Searching for the best lower bound from a fixed number of operators: 3 electrons in 3 orbitals of the radical [B]1CO1 with its B–O bond stretched to 1.90 Å

The radical CH₂BO (SMILES [B]1CO1), with its B–O bond stretched from 1.31 to 1.90 Å. We keep 3 electrons in 3 localized ROHF/6-31G* orbitals of the doublet, and freeze the other 18. Filled in the mean field: 1 = p(B) − p(O). Half filled: 2 = sp(B). Empty: 3 = σ*(B–O).

Let a_p and b_p remove an up and a down electron from orbital p, and E_pq = a_p†a_q + b_p†b_q. Then H = Σ h_pq E_pq + ½ Σ (pq|rs) (E_pq E_rs − δ_qr E_ps) is defined by these rounded integrals, with h_pq = h_qp and (pq|rs) = (qp|rs) = (rs|pq). Any others are set to zero. That can drop small repulsion integrals, apart from their mean field, which we add to h. With that and the rounding, this H is only a model of the active space. Energies are in millihartree.
h11 = −1355, h22 = −1043, h33 = −915, h12 = 7, h13 = −59, h23 = −58
(11|11) = 621, (11|22) = 280, (11|33) = 438, (22|22) = 539, (22|33) = 414, (33|33) = 485
(12|12) = 10, (13|13) = 103, (23|23) = 43
(11|12) = 11, (11|13) = 123, (11|23) = 38, (22|12) = −18, (22|13) = −72, (22|23) = −9, (33|12) = −10, (33|13) = −15, (33|23) = 20
(12|13) = 18, (12|23) = −15

E₀ is the lowest energy of this finite-basis H for N↑ = 2 up and N↓ = 1 down electrons. Write u_p = a_p†a_p and d_p = b_p†b_p for the occupations. ⟨H⟩ is linear in the moments, the expectation values of normal-ordered products, which make up the reduced density matrices (RDMs). As H is real, we can take the state to be real, so that a product and its adjoint have the same moment. Minimizing ⟨H⟩ over all values of the moments that meet a chosen set of necessary conditions is a semidefinite program, and gives a lower bound (the variational 2-RDM method, or bootstrap).

The N-representability conditions that we impose are:
- Sum rules: ⟨(N↑ − 2)X⟩ = ⟨(N↓ − 1)X⟩ = 0, where X is 1, a_p†a_q or b_p†b_q.
- Box bounds: a product of occupations has a moment between 0 and 1, and any other moment is within ±0.5.
- ⟨A†A⟩ ≥ 0 for each single operator A that is a product of one or two creators or annihilators.
- The square O†O has ⟨O†O⟩ ≥ 0 for every real combination O of the operators in a chosen basis, so that their moment matrix ⟨A†B⟩ is positive semidefinite. It has a block for each way of changing N↑ and N↓: a†a (with b†b and 1), a†b, b†a, aa, ba, bb, a†a†, a†b†, b†b†, a, b, a† and b†. Complete blocks give the P (pair), Q (hole pair) and G (particle–hole) conditions.

This H is small enough to diagonalize, so we do that first. To make a trial state, we take the main kets of the exact lowest state, and optimize and round their amplitudes. This trial state, which we don't normalize, gives an upper bound. In its kets, pq creates the singlet pair a_p†b_q† + a_q†b_p†, pp creates a_p†b_p†, and a lone p creates a_p†.
ψ = 200|11 2⟩ − 23|33 2⟩ + 11|12 3⟩ + 6|22 3⟩ − 2|11 3⟩ − 2|13 2⟩
Its energy is U ≈ −2595.683, and its correlation energy, counted from its first ket, is 13.7. The orbitals hold 1.97, 1.00 and 0.03 electrons. By the gap we mean U minus the lower bound, and by a gain or loss a rise or fall of the lower bound. We also solve with complete blocks beforehand, and use that bound and E₀ to judge our progress and decide when to stop.

We start with an empty basis. The bound is then −3790.

We may add 14 operators, and want the smallest gap. We first choose them greedily. At each step we look for single operators or small groups that would rule out the current minimizer, and shortlist them, mainly by cheap estimates that use ψ. We try each candidate by solving again, and keep the one that raises the bound most per operator. Those that we show or work through are picked afterwards: the winner, and a sample that favours large gains and violations. Choices are made before rounding, and ties or very near ties are broken arbitrarily. Gains, losses and computed bounds follow from the rounded gaps, so a very small gain or loss shows as zero. Moments, matrix entries, weights and other diagnostics are each rounded from unrounded values, so they can disagree in the last digits, or show as zero when small. Numbers are computed in floating point unless they are called proved. Proved bounds are rounded outwards, and the windows between them come from the printed numbers, as do percentages. By the minimizer we mean the optimal moments, taken near their analytic centre if they aren't unique.

The dual solution is a certificate: it writes ⟨H⟩ as the bound plus nonnegative terms, such as weighted squares. A term's slack is its value in ψ, so the slacks add up to the gap and show where the bound, or ψ, falls short. In a tight certificate, an operator's square can therefore have a large weight only if the operator nearly annihilates ψ. A certificate's split into squares isn't unique, so squares that we quote in different places can come from different splits. In tables, O combines the new operators, and perhaps some already in the basis, so that its square has a negative average at the minimizer.

Step 1. The gap is 1194. We try 22 candidates, and show 8.
The off-diagonal moments that lower the minimizer's energy most, relative to ψ, are ⟨u1b1†b3⟩ = −0.5 (−0.01 in ψ; coefficient 246 in ⟨H⟩, counting every term with this moment), ⟨d1a1†a3⟩ = −0.5 (−0.06 in ψ; coefficient 246 in ⟨H⟩) and ⟨a1†b3†b1a3⟩ = −0.5 (0.00 in ψ; coefficient 206 in ⟨H⟩).
add | O | ⟨O†O⟩ | in ψ | gain
a1†a3, d2 | a1†a3 − d2 | −1.0 | 0.02 | 188
a1†b1, a3†b3 | a1†b1 − a3†b3 | −1.0 | 0.01 | 103
a1†b2, a3†b2 | a1†b2 + a3†b2 | −1.0 | <0.01 | 188
b1†a1, b1†a2 | b1†a1 − b1†a2 | −2.0 | 0.01 | 26
b1†a1, b1†a3, b3†a3 | b1†a1 − b1†a3 − 0.7 b3†a3 | −3.4 | 0.01 | 368
b1†a2, b1†a3 | b1†a2 − b1†a3 | −2.0 | 0.03 | 36
a1†b1†, a1†b3†, a3†b1† | a1†b1† + 0.9 a3†b1† + 0.8 a1†b3† | −3.7 | <0.01 | 547
a1†b1†, a2†b1†, a3†b1† | a1†b1† + a2†b1† + a3†b1† | −6.0 | 0.01 | 324
We keep a1†b1†, a1†b3† and a3†b1†. Since a1†b1† puts an electron into the nearly full p(B) − p(O), it nearly annihilates ψ, and its square averages to only 0.014 there. The new certificate has a1†b1† in the square of a1†b1† + 0.57 a1†b3† + 0.47 a3†b1†, with weight 326.

Step 2. The gap is 647. We try 22 candidates, and show 9.
Off the diagonal, the energy is lowered most by ⟨d1a1†a3⟩ = −0.5 (−0.06 in ψ; coefficient 246 in ⟨H⟩), ⟨a1†b1†b3a3⟩ = −0.5 (−0.11 in ψ; coefficient 206 in ⟨H⟩), ⟨u2b1†b3⟩ = 0.5 (0.00 in ψ; coefficient −144 in ⟨H⟩) and ⟨d2a1†a3⟩ = 0.5 (0.00 in ψ; coefficient −144 in ⟨H⟩).
The minimizer has ⟨a1†b1†b2a2⟩ = −0.5 (0.00 in ψ; coefficient 20 in ⟨H⟩), ⟨u1⟩ = 1, ⟨u2⟩ = 1, ⟨d1⟩ = 1, ⟨d2⟩ = 0, ⟨u1d1⟩ = 1 and ⟨u2d2⟩ = 0. For O = a1†b1† + a2†b2†,
⟨O†O⟩ = [1 − ⟨u1⟩ − ⟨d1⟩ + ⟨u1d1⟩] + [1 − ⟨u2⟩ − ⟨d2⟩ + ⟨u2d2⟩] + 2⟨a1†b1†b2a2⟩ = 0.00 + 0.00 − 1.00 = −1.00, against 0.01 in ψ.
Adding a2†b2† would constrain ⟨a1†b3†b2a2⟩, ⟨a2†b2†b1a3⟩ and ⟨a1†b1†b2a2⟩, whose box-bound terms have slack 15 + 15 + 10 = 40. It gains 40.
Other candidates:
add | O | ⟨O†O⟩ | in ψ | gain
u2, a2†a3, b3†b2 | a2†a3 + b3†b2 − 0.6 u2 | −1.8 | 0.37 | 90
a3†a1, b1†b3 | b1†b3 + 0.4 a3†a1 | −0.24 | 0.080 | 73
a1†b3, a3†b1 | a1†b3 − 0.4 a3†b1 | −0.24 | 0.080 | 91
b2a1, b3a2, b2a3 | b2a1 − b3a2 − b2a3 | −3.0 | 0.01 | 115
a1†b2† | a1†b1† + a1†b2† | −1.5 | 0.03 | 73
a2†b1† | a1†b1† + a2†b1† | −2.0 | 0.01 | 80
a2†b3† | a1†b1† + a2†b3† | −1.0 | 0.01 | 18
a3†b3† | a1†b1† + 0.4 a3†b3† | −0.24 | 0.080 | 99
We keep a3†b3†, which puts a pair into σ*(B–O). To see why a1†b1† and a3†b3† go together, note that a1†b1†|33 2⟩ = a3†b3†|11 2⟩. These kets have amplitudes −23 and 200 in ψ, so they cancel in a1†b1† + 0.12 a3†b3†. Its square averages to 0.00091 in ψ, against 0.014 for a1†b1† alone. The new certificate has a3†b3† in the square of a1†b1† + 0.23 a3†b1† + 0.21 a1†b3† + 0.12 a3†b3†, with weight 859, and its cross terms with a3†b3† supply all of the coefficient 206 of ⟨a1†b1†b3a3⟩ in ⟨H⟩.

Step 3. The gap is 548. We try 22 candidates, and show 8.
Terms with most slack, taking at most one from each block: 86(0.5 + ⟨a2†b2†b3a3⟩) has 43; 86(0.5 + ⟨a2†b3†b2a3⟩) has 43; 76(0.5 − ⟨u2b2†b3⟩) has 38.
(a) The minimizer has ⟨a2†b3†b2a3⟩ = −0.5 (0.00 in ψ; coefficient 86 in ⟨H⟩), ⟨a2†a3⟩ = 0.5 (−0.01 in ψ; coefficient −116 in ⟨H⟩), ⟨u2b2†b3⟩ = 0.5 (0.00 in ψ; coefficient −18 in ⟨H⟩), ⟨u2⟩ = 1, ⟨u3⟩ = 0.01, ⟨d3⟩ = 0, ⟨u2u3⟩ = 0.01 and ⟨d2d3⟩ = 0. For O = a2†a3 + b2†b3 − 0.6 u2,
⟨O†O⟩ = [⟨u3⟩ − ⟨u2u3⟩] + [⟨d3⟩ − ⟨d2d3⟩] + 0.36⟨u2⟩ + 2⟨a2†b3†b2a3⟩ − 1.2⟨a2†a3⟩ − 1.2⟨u2b2†b3⟩ = 0.00 + 0.00 + 0.36 − 1.00 − 0.60 − 0.60 = −1.84, against 0.38 in ψ.
Adding u2, a2†a3 and b2†b3 would constrain ⟨a2†b3†b2a3⟩, ⟨u2b2†b3⟩ and ⟨a2†a3⟩, whose box-bound terms have slack 43 + 38 + 7 = 88. They gain 91.
(b) The minimizer has ⟨a2†b2†b3a3⟩ = −0.5 (0.00 in ψ; coefficient 86 in ⟨H⟩), ⟨u2d2⟩ = 0.02 and ⟨u3d3⟩ = 0. For O = b2a2 + b3a3,
⟨O†O⟩ = ⟨u2d2⟩ + ⟨u3d3⟩ + 2⟨a2†b2†b3a3⟩ = 0.02 + 0.00 − 1.00 = −0.98, against 0.01 in ψ.
Adding b2a2 and b3a3 would constrain ⟨a2†b2†b3a3⟩, whose box-bound term has slack 43. They gain 43.
(c) The minimizer has ⟨d1a2†a3⟩ = −0.5 (−0.01 in ψ; coefficient 76 in ⟨H⟩), ⟨d1⟩ = 0.98, ⟨u2d1⟩ = 0.98 and ⟨u3d1⟩ = 0. For O = a2†b1† + a3†b1†,
⟨O†O⟩ = [1 − ⟨u2⟩ − ⟨d1⟩ + ⟨u2d1⟩] + [1 − ⟨u3⟩ − ⟨d1⟩ + ⟨u3d1⟩] + 2[⟨d1a2†a3⟩ − ⟨a2†a3⟩] = 0.00 + 0.01 − 2.00 = −1.99, against less than 0.01 in ψ.
Adding a2†b1† would constrain ⟨a1†b3†b1a2⟩, ⟨d1a1†a2⟩, ⟨d1a2†a3⟩, ⟨a2†a3⟩ and ⟨a1†a2⟩, whose box-bound terms have slack 18 + 16 + 13 + 7 + 4 = 58. It gains 80.
Gains from other candidates: a2†b3 and a3†b2 → 43; b1†a1 and b1†a2 → 26; a1†b2† → 72; a2†b3† → 18; a3†b2† → 21.
We keep a2†b1†, which puts a pair into p(B) − p(O) and sp(B). Since a2†b1† puts an electron into the nearly full p(B) − p(O), it nearly annihilates ψ, and its square averages to only 0.0030 there. The new certificate has a2†b1† in the square of a2†b1† + 0.15 a3†b1† + 0.06 a1†b3† + 0.04 a1†b1†, with weight 310, and its cross terms with a2†b1† supply −93 of the coefficient −116 of ⟨a2†a3⟩ in ⟨H⟩.

Steps 4 to 9, showing only what we keep:
step | gap | add | O | ⟨O†O⟩ | in ψ | gain
4 | 468 | a2†b2† | a2†b2† − a3†b1† | −1.0 | <0.01 | 93
5 | 375 | a1†b2† | a1†b2† − a2†b2† | −2.0 | 0.02 | 92
6 | 283.4 | a2†b3†, a3†b2† | a1†b2† − 0.8 a2†b3† − 0.7 a3†b2† | −2.3 | 0.40 | 231.8
7 | 51.6 | a2†b2, a3†b2, a3†b3 | a3†b3 − 0.9 a3†b2 − 0.4 a2†b2 | −1.1 | <0.01 | 38.6
8 | 13.01 | a1†b2 | a1†b2 + a3†b2 | −0.26 | 0.001 | 5.48
9 | 7.53 | a2†b3 | a2†b3 − a3†b2 | −0.21 | 0 | 4.30

With 14 operators added, the bound is −2598.91 and the gap is 3.23.

Later choices can make earlier ones redundant, so we next try swaps. We take out each of the added operators in turn, try up to 20 likely others in its place, and list the best of them. For up to seven rounds we make the best swap, unless it gains very little. After the first round, a table may show only the best swap and a random sample of the others.

Swap 1. The gap is 3.23.
Terms with most slack: the square of a1†b2† + 0.19 a1†b3† − 0.13 a2†b1† + 0.1 a1†b1† + … with weight 163 has 2.1; the square of a1†b1 with weight 116 has 0.5.
take out | gap without it | put in | gap then
a1†b2 | 8.37 | a1†b3 | 3.55
a2†b2 | 9.89 | a2†b1 | 8.74
a2†b3 | 7.53 | a1†b1 | 7.02
a3†b2 | 37.6 | a1†b3 | 33.5
a3†b3 | 35.2 | a2†b1 | 34.4
a1†b1† | 416 | a1†b3 | 317
a1†b2† | 118.9 | a1†b3 | 56.4
a1†b3† | 331 | a1†b1 | 209.4
a2†b1† | 103.8 | a2†b1 | 45.6
a2†b2† | 36.6 | a2†b1 | 3.56
a2†b3† | 86.4 | a2†b1 | 36.2
a3†b1† | 281.3 | a1†b3 | 148.9
a3†b2† | 39.5 | a3†b1 | 13.11
a3†b3† | 98.8 | a3†b1 | 90.9
These swaps would gain very little, if anything, so we stop.

A greedy search favours the blocks that it has already opened. So for each block that lacks more than 3 operators at the start, we also try filling it first, and using the others only once it stops gaining. In both stages we undo any last steps that gain little per operator. These are the operators picked, with the gap after each:
Block a†a first: a1†a3, a2†a3, d2 and d3 → 797; b3†b1 → 686; b1†b3 → 584; u1 → 480; u2 → 399; b3†b2 → 295.8; a2†a1 → 216.2; b1†b2 → 147.7; b2†b3 → 88.5; b2†b1 → 44.9; the constant → 23.52.
Block a†b first: a1†b2 and a3†b2 → 1006; a1†b1, a1†b3, a2†b2 and a2†b3 → 569; a3†b3 → 245.3; a3†b1 → 108.8; a2†b1 → 0.035.
Block b†a first: b1†a1 and b1†a3 → 932; b3†a3 → 826; b1†a2 → 773; b2†a2 and b3†a2 → 634; b2†a3 → 534; b3†a1 → 497; b2†a1 → 457; a1†b1†, a1†b3† and a3†b1† → 184.4; a1†b2† → 145.8; a3†b3† → 112.8.
Block ba first: b2a1, b1a2, b3a2 and b2a3 → 876; b3a1, b2a2, b1a3 and b3a3 → 345; b1a1 → 150.1; a1†b1, a1†b2, a1†b3 and a3†b2 → 23.80; a3†b1 → 14.87.
Block a†b† first: we end with the same operators as the greedy search.
We also try a beam search, with a tighter shortlist. It extends each basis by only its most promising candidates, and keeps the best four such bases of each size, counting those with equal gaps as one. It ends with the same operators as the greedy search.

We can also work downwards, by completing blocks and then repeatedly dropping the new operators that the certificate needs least, until few enough are left:
blocks completed | new operators | gap with them all | left after pruning | gap
all | 79 | 0.035 | a1†b1, a1†b2, a1†b3, a2†b1, a2†b2, a2†b3, a3†b1, a3†b2, a3†b3, a1†b1†, a1†b3†, a3†b1†, a3†b2†, a3†b3† | 0.035
We also try completing block a†a, but even that doesn't beat the greedy choice, so we don't prune it.

The best choice that we kept is a1†b1, a1†b2, a1†b3, a2†b1, a2†b2, a2†b3, a3†b1, a3†b2 and a3†b3, with a gap of 0.035 against the greedy 3.23. It has 5 operators in common with the greedy choice.

Completing every block, which gives all of P, Q and G, would leave a gap of 0.035. Adding the T1 and T2 conditions as well, ⟨O†O + OO†⟩ ≥ 0 for every cubic O, would leave 0.035.

For a proof in whole numbers, we take the conditions that we chose, and leave out operators or split blocks wherever that loses little. We then search for whole numbers near their sum-of-squares certificate for 20⟨H⟩, by lattice reduction and simulated annealing. Each Gram matrix Z below is given by its lower triangle. It is positive semidefinite, since in Gaussian elimination every pivot is positive, and so Σ Z_AB ⟨A†B⟩ ≥ 0.

a1†b3: 19844
a1†b2: −940 18309
a2†b3: 260 300 12954
a3†b3: 2620 0 360 7712
a1†b1: −2920 −420 −360 −2060 7385
a2†b1: −360 −200 980 0 −160 7218
a2†b2: 300 420 0 −860 −200 160 6172
a3†b2: 0 3760 −860 −580 −360 300 940 4837
a3†b1: −2060 −360 0 −160 −140 0 300 0 275
Pivots: 19844, 18264, 12945, 7357, 6555, 7128, 6024, 3811, 0.04

Sum rules: (N↑ − 2)(−13959 + 2328 u1 − 400 a1†a2 − 2280 a1†a3 + 3079 u2 + 800 a2†a3 + 4341 u3 + 8996 d1 − 400 b1†b2 − 920 b1†b3 + 13096 d2 − 360 b2†b3 + 17412 d3) + (N↓ − 1)(−23986 + 10813 u1 + 120 a1†a2 + 4640 a1†a3 + 3822 u2 + 1520 a2†a3 − 2010 d1 − 400 b1†b2 − 2280 b1†b3 − 1295 d2 + 800 b2†b3 + 26 d3)
Subtract the averages of all these from 20⟨H⟩. For example, these coefficients of 20⟨H⟩ split as follows:
⟨a1†a3⟩: −2360 = −2360 (sum rules)
⟨a2†a3⟩: −2320 = −2320 (sum rules)
⟨u1b1†b3⟩: 4920 = 5840 (a†b) − 920 (sum rules)
⟨u2a1†a3⟩: −2280 = −2280 (sum rules)
⟨d1a1†a3⟩: 4920 = 280 (a†b) + 4640 (sum rules)
⟨a1†b1†b3a3⟩: 4120 = 4120 (a†b)
⟨a2†b1†b2a3⟩: −600 = −600 (a†b)
The remainder is −51904 − 7⟨u1u2⟩ + 31⟨u1u3⟩ − 4⟨u1d1⟩ + 379⟨u1d3⟩ + 34⟨u2d2⟩ + 39⟨u3d1⟩ + 21⟨u3d2⟩ + 8705⟨d1d2⟩ + 8684⟨d1d3⟩ + 8689⟨d2d3⟩, which by the box bounds is at least −51915.
So E₀ ≥ −51915/20. The computed bound was −2595.718, so this shorter proof gives up 0.032.

With the trial state, we have proved −2595.750 ≤ E₀ ≤ −2595.682, a window of 0.068, or 0.50% of ψ's correlation energy. Our earlier diagonalization gave E₀ ≈ −2595.717, so the lower bound is off by 0.033 and the upper by 0.035.